The second ²D level of Ar¹⁵⁺, by projecting the repulsion

Ar¹⁵⁺ has three electrons around a clamped point nucleus of charge Z = 18. In the continuum, H = Σᵢ(pᵢ²/2 − 18/rᵢ) + Σᵢ<ⱼ 1/rᵢⱼ hartree. The sector ²D has spin 1/2, L = 2 and even parity, with multiplets at E₁ ≤ E₂ ≤ …. Enclose E₂.

Bounds and ranges are rounded outwards (lower ends down, upper ends up), with the blocks' levels rounded down. The shares kept and each step's gap come from the printed numbers.

Without repulsion the orbitals lie at −162/n², and ²D begins with 1s²3d at −342; 1s²4d at −334.125; 1s²5d at −330.48. So E₂ ≥ −334.125. As Z → ∞ the second level becomes 1s²4d. The hydrogenic Slater integrals of 1s²4d, in units of Z, are F⁰ = 5/8 for 1s²; F⁰ = 121973/1953125, G² = 32192/48828125 for 1s4d.

For a projector P on pair functions, Cauchy–Schwarz gives 1/r₁₂ ≥ P(P r₁₂ P)⁻¹P (Bazley). With a single function this replaces ⟨1/r₁₂⟩ by 1/⟨r₁₂⟩. At Z = 18 the three pairs of 1s²4d ²D are:
pair | number | ⟨1/r₁₂⟩ | ⟨r₁₂⟩ | share kept
1s² ¹S | 1 | F⁰ = 11.25 | 0.1215 | 73%
1s4d ³D | 3/2 | F⁰ − G²/5 = 1.122 | 1.170 | 76%
1s4d ¹D | 1/2 | F⁰ + G²/5 = 1.126 | 1.170 | 76%
Summed over pairs, that keeps 9.94 of a repulsion of 13.5.

Let P cover all pairs from 1s, 3d–4d, so that an electron outside this set feels no repulsion. Lower all omitted orbitals of each l to the first of them, written for instance ≥5d (Fox). This comparison Hamiltonian splits into blocks. The inner block, with all three in the set, has 20 states, starting at −330.252 and −324.044. The others have infinitely degenerate levels. Here are the lowest few, one for each symmetry of the core, which is named by its largest component:
1s² ¹S + ≥5d: −315.772 − 162/25 ≥ −322.252
1s + ≥2p, ≥2p: −162.000 − 162/4 − 162/4 ≥ −243.000
No such block undercuts −324.044, so E₂ ≥ −324.044.

Next we add hydrogenic shells or compact orbitals r^(l+j) exp(−36r), j = 0, 1, …, whose one-electron levels are also replaced by lower bounds. Compact (1,1) means one s and one p in all. At each step E₂ lies above the lesser of the two block columns, and below full CI in the same orbitals, all verified in interval arithmetic. Gaps are relative to 13.240, the best CI energy's rise above −334.125, and times leave out the integrals and the other moves.
step | added | states | inner block's second level | lowest other block | CI | gap | seconds | other moves tried, and their gaps
1 | 1s, 3d–4d | 20 | −324.044 | ¹S + ≥5d at −322.252 | −320.475 | 27% | 0.1 | –
2 | compact (1,1) | 38 | −321.997 | ¹S + ≥5d at −320.204 | −320.542 | 11% | 0.05 | 5d: 25%
3 | compact (2,2,1) | 148 | −321.565 | ¹S + ≥5d at −319.777 | −320.610 | 7.2% | 0.06 | 5d: 8.9%
4 | 5d | 252 | −321.482 | ¹S + ≥6d at −317.797 | −320.808 | 5.1% | 0.1 | compact (3,3,2,1): 6.0%; 4f: 7.2%
5 | compact (3,3,2,1) | 704 | −321.345 | ¹S + ≥6d at −317.675 | −320.828 | 3.9% | 0.2 | 6d: 4.7%; 4f: 5.1%
6 | compact (5,4,3,2) | 1706 | −321.263 | ¹S + ≥6d at −317.616 | −320.837 | 3.2% | 0.2 | 6d: 3.5%; 4f: 3.9%
7 | compact (7,6,5,4,3) | 7554 | −321.150 | ¹S + ≥6d at −317.552 | −320.851 | 2.3% | 1.1 | 6d: 2.8%; 4f: 3.2%
8 | 6d | 8694 | −321.126 | ¹S + ≥7d at −316.359 | −320.873 | 1.9% | 1.4 | 4f: 2.3%
9 | 7d | 9958 | −321.115 | ¹S + ≥8d at −315.584 | −320.881 | 1.8% | 1.7 | 4f: 1.9%
10 | 8d | 11356 | −321.108 | ¹S + ≥9d at −315.052 | −320.885 | 1.7% | 1.7 | 4f: 1.8%
Thus −321.108 ≤ E₂ ≤ −320.885, from step 10.

These diagnostics are uncertified, and use unrounded values. The last CI state's repulsion of 13.0 comes mainly from the pair symmetries below. The fourth column is the share that the projection misses in each step's own CI state. The last is how far the second inner level, whichever state that then is, falls if this symmetry's repulsion is dropped.
symmetry | pairs | repulsion | missed at steps 1–10 | fall
¹S | 1.00 | 10.9 | 27%, 6.6%, 3.3%, 3.3%, 2.4%, 1.9%, 1.3%, 1.3%, 1.3%, 1.3% | 10.9
³D | 1.50 | 1.52 | 22%, 22%, 20%, 9.9%, 7.8%, 5.6%, 2.5%, 1.8%, 1.5%, 1.4% | 1.53
¹D | 0.50 | 0.508 | 22%, 22%, 20%, 10%, 7.9%, 5.7%, 2.5%, 1.8%, 1.5%, 1.4% | 0.498
In all 0.17 is missed, 84% of it in ¹S pairs, against a last gap of 0.223. Traces aside, the CI state (in brackets, the inner block's) has 2.000 (2.000) s and 1.000 (1.000) d electrons, and in unscreened orbitals it includes 92.6% (93.9%) 1s²4d, 5.0% (3.7%) 1s²5d, 1.6% (1.3%) 1s²3d and 0.50% (0.32%) 1s²6d.

The ²D continuum starts at the lowest ¹S level of Ar¹⁶⁺, which a separate calculation puts in [−312.91, −312.90]. So E₂ is bound by 7.97 to 8.21 hartree (216.8 to 223.5 eV). Step 10's other eigenvalues put E₁ in [−327.333, −327.119]. With the inner block's next level in place of its second, the lower bound on E₃ first clears −320.885 at step 2, with −320.204, and reaches −318.229 at step 10, which proves E₃ − E₂ ≥ 2.656.

Beyond first order, Δ = E₂ + (33/32)Z² − 0.74977Z lies in [−0.479, −0.255]. Projection and CI at other charges give:
Si¹¹⁺, Z = 14 (1s, 3d–8d + 25 compact): E₂ in [−192.055, −191.889], Δ in [−0.427, −0.260]
Fe²³⁺, Z = 26 (1s, 3d–8d + 25 compact): E₂ in [−678.211, −677.882], Δ in [−0.581, −0.251]